The hyperfine ground state of a copper complex with 15 nuclei

A spin 1/2, S₁, has H = Σ A S₁·I (model values, MHz) with 1 × ⁶³Cu (I = 3/2, A = 50), 4 × ¹H (I = 1/2, A = 20), 2 × ¹H (I = 1/2, A = 8) and 8 × ³⁵Cl (I = 3/2, A = 3). Bound the lowest energy E₀.

Bounds are rounded outwards (lower ones down, upper ones up), term by term in the sums for δ. Errors come from the printed bounds.

E₀ is at least the sum of the minima of H's parts, and for spins a ≤ b a dot product lies between −a(b+1) and ab. Nucleus by nucleus, E₀ ≥ −50×(1/2)×(3/2 + 1) − 4×20×(1/2)×(1/2 + 1) − 2×8×(1/2)×(1/2 + 1) − 8×3×(1/2)×(3/2 + 1) = −164.5.

Call the groups' total spins S₂ to S₅. A star of bonds has no sign problem, so by Perron–Frobenius the ground state has each at its largest size, K = 3/2 for S₂, 4×1/2 = 2 for S₃, 2×1/2 = 1 for S₄ and 8×3/2 = 12 for S₅. Lieb–Mattis gives its total spin, S = |3/2 + 2 + 1 + 12 − 1/2| = 16. The collinear state gives E₀ ≤ −(1/2)×(50×3/2 + 20×2 + 8×1 + 3×12) = −79.5, and group by group E₀ ≥ −50×(1/2)×(3/2 + 1) − 20×(1/2)×(2 + 1) − 8×(1/2)×(1 + 1) − 3×(1/2)×(12 + 1) = −120.

Slice the couplings into nested layers, each with one coupling to a sum of spins S(…):
  30 S₁·S₂ ≥ −30×(1/2)×(3/2 + 1) = −37.5
  12 S₁·S(2,3) ≥ −12×(1/2)×(7/2 + 1) = −27
  5 S₁·S(2,3,4) ≥ −5×(1/2)×(9/2 + 1) = −13.75
  3 S₁·S(2,3,4,5) ≥ −3×(1/2)×(33/2 + 1) = −26.25
So E₀ ≥ −104.5.

For spin 1/2 and A > 0 the ground state has every group up and the central spin down, mixed with single flip-flops. Its energy is −ΣAK/2 − δ, where the secular equation reads δ = Σ A²K/(2ΣAK + 2δ − A). Here 2ΣAK = 318 and A²K = 50²×3/2 = 3750, 20²×2 = 800, 8²×1 = 64, 3²×12 = 108. The right side falls with δ, so upper and lower bounds alternate, starting from half the largest A:
  δ ≤ 25 gives δ ≥ 3750/318 + 800/348 + 64/360 + 108/365 ≥ 11.79 + 2.29 + 0.17 + 0.29 = 14.54
  δ ≥ 14.54 gives δ ≤ 3750/297.08 + 800/327.08 + 64/339.08 + 108/344.08 ≤ 12.63 + 2.45 + 0.19 + 0.32 = 15.59
  δ ≤ 15.59 gives δ ≥ 3750/299.18 + 800/329.18 + 64/341.18 + 108/346.18 ≥ 12.534 + 2.43 + 0.187 + 0.311 = 15.462
  δ ≥ 15.462 gives δ ≤ 3750/298.924 + 800/328.924 + 64/340.924 + 108/345.924 ≤ 12.545 + 2.433 + 0.188 + 0.313 = 15.479
So E₀ ≥ −(318/4 + 15.479) = −94.979, and E₀ ≤ −94.962.

From above, couple spins of sizes a and b to c (a ⊗ b → c), step by step. In a coupled state Sᵢ acts as gᵢS(X) (projection theorem), with g = 1 at first. Joining X to Y adds the energy G times the product S(X)·S(Y), where G = Σ A gᵢgⱼ over the bonds between them:
  Align S(2,3) to 7/2: g = 3/7 for spin 3/2 and 4/7 for spin 2.
  Align S(4,5) to 13: g = 1/13 for spin 1 and 12/13 for spin 12.
  S₁ with S(2,3), 1/2 ⊗ 7/2 → 3: product (12 − 0.75 − 15.75)/2 = −2.25, G = 50×(3/7) + 20×(4/7) = 230/7, energy −1035/14; g scales by (0.75 − 2.25)/12 = −1/8 and 9/8.
  S(1,2,3) with S(4,5), 3 ⊗ 13 → 16: product (272 − 12 − 182)/2 = 39, G = 8×(−1/8)×(1/13) + 3×(−1/8)×(12/13) = −11/26, energy −16.5.
So E₀ ≤ −1035/14 − 16.5 = −633/7, with S = 16.

Diagonalizing 5 states certifies −94.9758 ≤ E₀ ≤ −94.9757 MHz. Measured from the upper end, and relative to the 15.4757 that it gains below the collinear state, the errors are 449% for nuclei, 162% for groups, 62% for layers, 0.021% for δ's lower bound on E₀ and 29% for the coupled state. At total Sᶻ = 16, ⟨Sᶻ⟩ ≈ −0.408 for S₁, 1.424 for S₂, 1.987 for S₃, 0.999 for S₄ and 11.998 for S₅.